Boundary terms in a cluster bound for the ionic Hubbard model on the decorated honeycomb lattice at n = 1

Spin-½ electrons move on an infinite two-dimensional lattice with sites A, B, C, D and E in each cell. Each cell's bonds, with the far end's cell offset in brackets, are A–C, B–C, B–D, B–E, D–A(1,0), E–A(0,1). Coordination numbers are 3 for A and B, and 2 for C, D and E.

  H = −Σ_bonds t T_ij + Σ_sites [(U/2) q_i² + ε q_i],

with T_ij = Σ_σ (c†_iσ c_jσ + h.c.) and q_i = n_i − 1. Here t = 1 and U = 3; ε = −1 on A and B; ε = 1 on C, D and E. There is n = 1 electron per site, and e is the ground-state energy per site.

Take the cluster A00 B00 C00 D00 E00 A01, with sites numbered 1 to 6 in that order. Sites are named by position, so B10 is site B of cell (1,0). Which equalities between the means of equivalent operators raise its lower bound on e most, starting from equal weights?

Bounds are rounded outwards (lower ones down, upper ones up). Gaps and percentages come from the printed numbers.

Averaging a ground state over the lattice's symmetries keeps its energy and gives equivalent terms equal means. The equivalent sites are A ~ B and C ~ D ~ E. So if a cluster operator h has the same total coefficient, for each type of term, as one cell of H − μ Σ q_i, then 5e = ⟨h⟩, which is at least the lowest level λ of h over all sectors of particle number and Sᶻ. Each bound has its own best μ, and a cluster's means refer to a mixture of the lowest states of h with the right density. The cluster has the bonds 13 23 24 25 56. Equal weights give
  h = −1.2(T_13 + T_23 + T_24 + T_25 + T_56) + (q_1² + q_2² + q_6²) + 1.5(q_3² + q_4² + q_5²) − (2/3)(q_1 + q_2 + q_6) + (q_3 + q_4 + q_5) − μ[(2/3)(q_1 + q_2 + q_6) + (q_3 + q_4 + q_5)],
and e ≥ −1.1405 at μ ≈ 0.93. The largest sector has 400 states. Some of the means that should agree are (uncertified)
  q_1² 0.389, q_2² 0.428;
  q_1 0.275, q_2 0.220;
  q_3² 0.366, q_4² 0.294;
  T_13 1.606, T_23 0.820, T_24 1.331.

Upper bounds come from trial states. Uncorrelated sites, filled at random so as to minimize just the on-site terms, have energy 0. A Hartree–Fock state (local spins up to 0.28, a net spin of 0.10 per site) gives e ≤ −0.7920. Separate strips holding 17/18 of the bonds, in matrix-product states of bond dimension 120, give e ≤ −0.8119. A gap is the distance from a lower bound to −0.8119, relative to the energy 0.8119 gained over the uncorrelated sites.

If operators F and G are equivalent in the lattice, a multiple of F − G may be added to h, and the best one forces ⟨F⟩ = ⟨G⟩. Below, operators are averaged over the permutations generated by (1 6)(3 5). We write S_i for the spin at i, X_ij = Σ_σ (c†_iσ c_jσ + h.c.)(n_i,−σ − ½) and Y_ij = Σ_σ (c†_iσ c_jσ + h.c.)(n_i,−σ − n_j,−σ)². For the five types of operator whose means disagree most, among simple ones on up to three orbitals, imposing just the most violated relation gives
  Y_13 − Y_23, with mean 0.925: e ≥ −1.0260;
  T_13 − T_23, with mean 0.786: e ≥ −1.0413;
  q_2² T_13 − q_1² T_23, with mean 0.313: e ≥ −1.1154;
  S_2·S_3 − S_1·S_3, with mean 0.296: e ≥ −1.0462;
  T_15 − T_14, with mean 0.276: e ≥ −1.1232.
Each step below makes such trials and keeps the best, reoptimizing all coefficients. An arrow is a translation, and ~ another symmetry.
step | F | G | their sites | ⟨F⟩, ⟨G⟩ before | both after | lower bound | its rise as a share of the starting gap
1 | Y_13 | Y_23 | A00 C00 ~ B00 C00 | 1.455, 0.530 | 0.921 | −1.0260 | 35%
2 | T_23 | T_24 | B00 C00 ~ B00 D00 | 1.193, 0.805 | 1.079 | −1.0017 | 7.4%
3 | S_2·S_3 | S_1·S_3 | B00 C00 ~ A00 C00 | −0.179, −0.331 | −0.190 | −0.9802 | 6.5%
4 | X_13 | X_24 | A00 C00 ~ B00 D00 | 0.316, 0.111 | 0.190 | −0.9658 | 4.4%
5 | q_3² T_25 | q_4² T_23 | C00 B00 E00 ~ D00 B00 C00 | 0.365, 0.137 | 0.256 | −0.9575 | 2.5%
6 | q_2² T_13 | q_1² T_23 | B00 A00 C00 ~ A00 B00 C00 | 0.455, 0.332 | 0.447 | −0.9524 | 1.6%
7 | q_1 | q_2 | A00 ~ B00 | 0.315, 0.224 | 0.256 | −0.9446 | 2.4%
8 | q_1 T_34 | q_1 T_35 | A00 C00 D00 ~ A00 C00 E00 | 0.147, 0.046 | 0.094 | −0.9427 | 0.6%
9 | q_2² | q_1² | B00 ~ A00 | 0.415, 0.359 | 0.411 | −0.9397 | 0.9%
10 | q_3 T_25 | q_4 T_23 | C00 B00 E00 ~ D00 B00 C00 | −0.123, −0.215 | −0.160 | −0.9362 | 1.1%
11 | T_13 | T_23 | A00 C00 ~ B00 C00 | 1.064, 1.022 | 1.029 | −0.9321 | 1.2%
12 | X_43 | X_35 | D00 C00 ~ C00 E00 | 0.102, 0.056 | 0.080 | −0.9299 | 0.7%
13 | Y_15 | Y_14 | A00 E00 ~ A00 D00 | −0.258, −0.338 | −0.289 | −0.9293 | 0.2%
14 | q_3² T_24 | q_4² T_23 | C00 B00 D00 ~ D00 B00 C00 | 0.298, 0.268 | 0.282 | −0.9281 | 0.4%
15 | X_42 | X_31 | D00 B00 ~ C00 A00 | −0.138, −0.164 | −0.158 | −0.9275 | 0.2%

At step 4 the largest mismatch, 0.221 between T_35 and T_34, would have gained 0.0016, against 0.0144 for the one kept. Steps 1, 3, 4, 5, 6, 8, 10, 12, 13, 14 and 15 bring in operators that h did not contain. Rounded to three decimals, the final certificate, at μ = 0.377, adds to h
  0.388(Y_13 − Y_23) + 0.569(T_23 − T_24) + 1.293(S_2·S_3 − S_1·S_3) − 0.067(X_13 − X_24) + 0.301(q_3² T_25 − q_4² T_23) + 0.061(q_2² T_13 − q_1² T_23) + 1.663(q_1 − q_2) + 0.067(q_1 T_34 − q_1 T_35) + 1.56(q_2² − q_1²) + 0.434(q_3 T_25 − q_4 T_23) + 1.009(T_13 − T_23) + 0.627(X_43 − X_35) + 0.073(Y_15 − Y_14) + 0.346(q_3² T_24 − q_4² T_23) + 0.224(X_42 − X_31).
With 0, 1, 2, … electrons the lowest levels are about 8.38, 1.86, −2.65, −4.02, −4.56, −4.637, −4.637, −4.637, −4.55, −3.95, −1.30, 2.67, 6.61. The proved minimum gives e ≥ −4.6375/5 = −0.9275.

Optimizing the weights of H's terms imposes 6 relations and gives −0.9511. Whole families, with P_ij = c†_i↑ c†_i↓ c_j↓ c_j↑ + h.c., S_ij = ½ c†_i σ c_j + h.c. (σ being the Pauli matrices) and R_kij = c†_k↑ c†_k↓ (c_i↓ c_j↑ + c_j↓ c_i↑) + h.c., add to that:
family | more relations | lower bound | share of that gap closed
+ S_i·S_j | 4 | −0.9338 | 12%
+ q_k² S_i·S_j | 12 | −0.9405 | 7.6%
+ X_ij | 9 | −0.9439 | 5.2%
+ q_k² T_ij | 12 | −0.9449 | 4.5%
+ Y_ij | 4 | −0.9457 | 3.9%
+ q_k S_i·S_j | 12 | −0.9467 | 3.2%
+ P_ij | 4 | −0.9469 | 3.0%
+ S_k·S_ij | 12 | −0.9478 | 2.4%
+ q_k T_ij | 12 | −0.9482 | 2.1%
+ q_i q_j | 4 | −0.9483 | 2.0%
+ R_kij | 12 | −0.9486 | 1.8%
+ T_ij | 2 | −0.9493 | 1.3%
+ q_i q_j² | 9 | −0.9497 | 1.0%
+ q_i² q_j² | 4 | −0.9505 | 0.4%
+ q_k q_i q_j | 3 | −0.9507 | 0.3%
+ the families on up to two orbitals together | 40 | −0.9254 | 18%
+ the families on up to three orbitals together | 115 | −0.9242 | 19%
The first eight families' largest mismatches at the optimized weights are S_2·S_4 −0.174 against S_1·S_3 −0.291; q_1² S_2·S_3 −0.081 against q_2² S_1·S_3 −0.115; X_42 −0.138 against X_31 −0.199; q_2² T_15 −0.160 against q_2² T_14 −0.228; Y_15 −0.262 against Y_14 −0.387; q_1 S_2·S_3 −0.052 against q_2 S_1·S_3 −0.075; P_24 0.104 against P_13 0.078; S_1·S_34 0.237 against S_1·S_35 0.164.
The last row took 14 s from a warm start, and the 15 chosen relations reach 98% of its gain over their starting point.

The gap 0.1123 of the best bound splits among the terms of H by the difference of their uncertified means:
term | coefficient per site | mean in the bound | in the best trial state | part of the gap
q_i² on A and B | 0.6 | 0.408 | 0.398 | −0.006
q_i on A and B | −0.4 | 0.264 | 0.269 | −0.002
q_i² on C, D and E | 0.9 | 0.309 | 0.296 | −0.012
q_i on C, D and E | 0.6 | −0.176 | −0.179 | −0.002
T_ij | −1.2 | 1.030 | 0.918 | 0.134

Result: −0.9242 ≤ e ≤ −0.8119, a gap of 14%. The lower bound comes from adding the families on up to three orbitals together, by a separate certificate that is not shown. The best mean-field energy found, −0.7920, is too high by 0.0199 to 0.1322.